A one-dimensional cluster A₃B₂ with contact forces

The real line holds three bosons A of mass 4 and two bosons B of mass 1. H = Σpᵢ²/2mᵢ + Σgᵢⱼδ(xᵢ − xⱼ) over ten pairs (ħ = 1), where g(AA) = −4, g(AB) = −1 and g(BB) = 2. Is A₃B₂ stable, and where is the bottom E of its spectrum?

Decimal bounds, including those on the margin of stability, are rounded outwards (lower ones down, upper ones up). Percentages come from the printed bounds.

A pair of reduced mass μ has the cusp exp(−κ|x|), with κ = −μg: κ(AA) = 4 × 2 = 8, κ(AB) = 1 × 4/5 = 4/5 and κ(BB) = −2 × 1/2 = −1. So A₂ is bound at −½ × 8 × 4 = −16 and AB is bound at −½ × 4/5 × 1 = −2/5.

Hall–Post: the internal kinetic energy is the sum of the pairs' relative ones with weights (mᵢ + mⱼ)/14, and each weight divides that pair's energy. Dropping the BB repulsion leaves E ≥ −3 × 16/(4/7) − 6 × (2/5)/(5/14) = −2268/25 = −90.7200.

Barta: E is at least the least Hψ/ψ of any positive ψ. The product ψ of the ten cusps cancels every δ, and decays in each gap at the rate a = Σκ of the pairs spanning it. With vᵢ = −∂ᵢ ln ψ/mᵢ, the six orderings up to reflection have
ordering | a | v | Hψ/ψ = −Σ½mv² | probability
AAABB | 88/5, 96/5, 24/5, 7/5 | −22/5, −2/5, 18/5, 17/5, 7/5 | −968/25 − 8/25 − 648/25 − 289/50 − 49/50 = −1793/25 | 0.2835
AABAB | 88/5, 96/5, 87/5, 7/5 | −22/5, −2/5, 9/5, 4, 7/5 | −968/25 − 8/25 − 81/50 − 32 − 49/50 = −1841/25 | 0.0782
AABBA | 88/5, 96/5, 87/5, 88/5 | −22/5, −2/5, 9/5, −1/5, 22/5 | −968/25 − 8/25 − 81/50 − 1/50 − 968/25 = −397/5 | 0.0062
ABAAB | 88/5, 87/5, 87/5, 7/5 | −22/5, 1/5, 0, 4, 7/5 | −968/25 − 1/50 − 32 − 49/50 = −1793/25 | 0.0863
ABABA | 88/5, 87/5, 87/5, 88/5 | −22/5, 1/5, 0, −1/5, 22/5 | −968/25 − 1/50 − 1/50 − 968/25 = −1937/25 | 0.0034
BAAAB | 7/5, 87/5, 87/5, 7/5 | −7/5, −4, 0, 4, 7/5 | −49/50 − 32 − 32 − 49/50 = −1649/25 | 0.5424
The least value, in AABBA, proves E ≥ −397/5 = −79.4000. The probabilities go as 1/Πa, halved for ABABA and BAAAB with no separate mirror image, and averaging with their unrounded values gives E ≤ −68.8135.

The v need not be a gradient. Squaring ∂ᵢ + mᵢvᵢ proves E ≥ −max Σ½mv² whenever the separation speeds of two neighbours, before and after their exchange, add up to at least −2g: 8 for AA, 2 for AB and −4 for BB. The optimum rounds to this, with v reversed and negated in mirror images.
ordering | v | Σ½mv²
AAABB | −4.32, −0.32, 3.68, 2.95, 0.95 | 69.4169
AABAB | −4.3, −0.3, 1.15, 3.88, 1.68 | 69.34125
AABBA | −4.21, −0.21, 1.82, −0.18, 4.02 | 69.5296
ABAAB | −4.25, −0.58, −0.03, 3.97, 1.78 | 69.401
ABABA | −4.16, 0.03, 0, −0.03, 4.16 | 69.2233
BAAAB | −2.33, −4, 0, 4, 2.33 | 69.4289
In AAABB, for instance, AA has 2 × 4 = 8, AB has −0.73 + 2.73 = 2 with AABAB and BB has 2 × (−2) = −4. Hence E ≥ −69.5296.

For an upper bound, let the rate in a gap depend freely on the two groups that it separates: a = 17.4 for A–A₂B₂, 1.9 for B–A₃B, 19.1 for A₂–AB₂, 17.8 for AB–A₂B and 4.8 for B₂–A₃.
ordering | probability, rounded to sum to 1 | v | Σ½mv² | contacts Σga
AAABB | 0.3414 | −4.35, −0.425, 3.575, 2.9, 1.9 | 69.78 | −69.6 − 76.4 − 4.8 + 3.8 = −147
AABAB | 0.0921 | −4.35, −0.425, 1.3, 3.975, 1.9 | 72.46 | −69.6 − 19.1 − 17.8 − 1.9 = −108.4
AABBA | 0.0100 | −4.35, −0.425, 1.3, 0.4, 4.35 | 76.98 | −69.6 − 19.1 + 35.6 − 17.4 = −70.5
ABAAB | 0.0988 | −4.35, −0.4, 0, 3.975, 1.9 | 71.33 | −17.4 − 17.8 − 71.2 − 1.9 = −108.3
ABABA | 0.0054 | −4.35, −0.4, 0, 0.4, 4.35 | 75.85 | −17.4 − 17.8 − 17.8 − 17.4 = −70.4
BAAAB | 0.4523 | −1.9, −3.975, 0, 3.975, 1.9 | 66.81 | −1.9 − 71.2 − 71.2 − 1.9 = −146.2
The unrounded entries give E ≤ −69.1378, and sums of 3, 8 and 24 such functions, with identical particles told apart and then symmetrized, give −69.1537, −69.2034 and −69.2265 (6.2 s).

Against E ≤ −69.2265, relative gaps are 31% for Hall–Post, 15% for Barta and 0.27% for the unrounded v, whose bound is −69.4125 (20 ms). Dropping the BB repulsion lowers that to −71.259. Uncertified, the optimum's multipliers (and the trial state) give probability 0.365 (0.423) to BAAAB, 0.424 (0.369) to AAABB and 0.100 (0.099) to ABAAB, the trial state's three likeliest orderings, while ⟨δ⟩ is 10.72 (10.72) for AA, 1.87 (1.88) for AB and 0.56 (0.75) for BB.

The same bound on the fragments gives thresholds of at least −67.6236 for B + A₃B, −64 for B₂ + A₃, at least −18.2894 for A + A₂B₂, at least −18.0077 for AB + A₂B and at least −16.6004 for A₂ + AB₂. So A₃B₂ is stable, by at least 1.6029, or about 2.3% of |E|.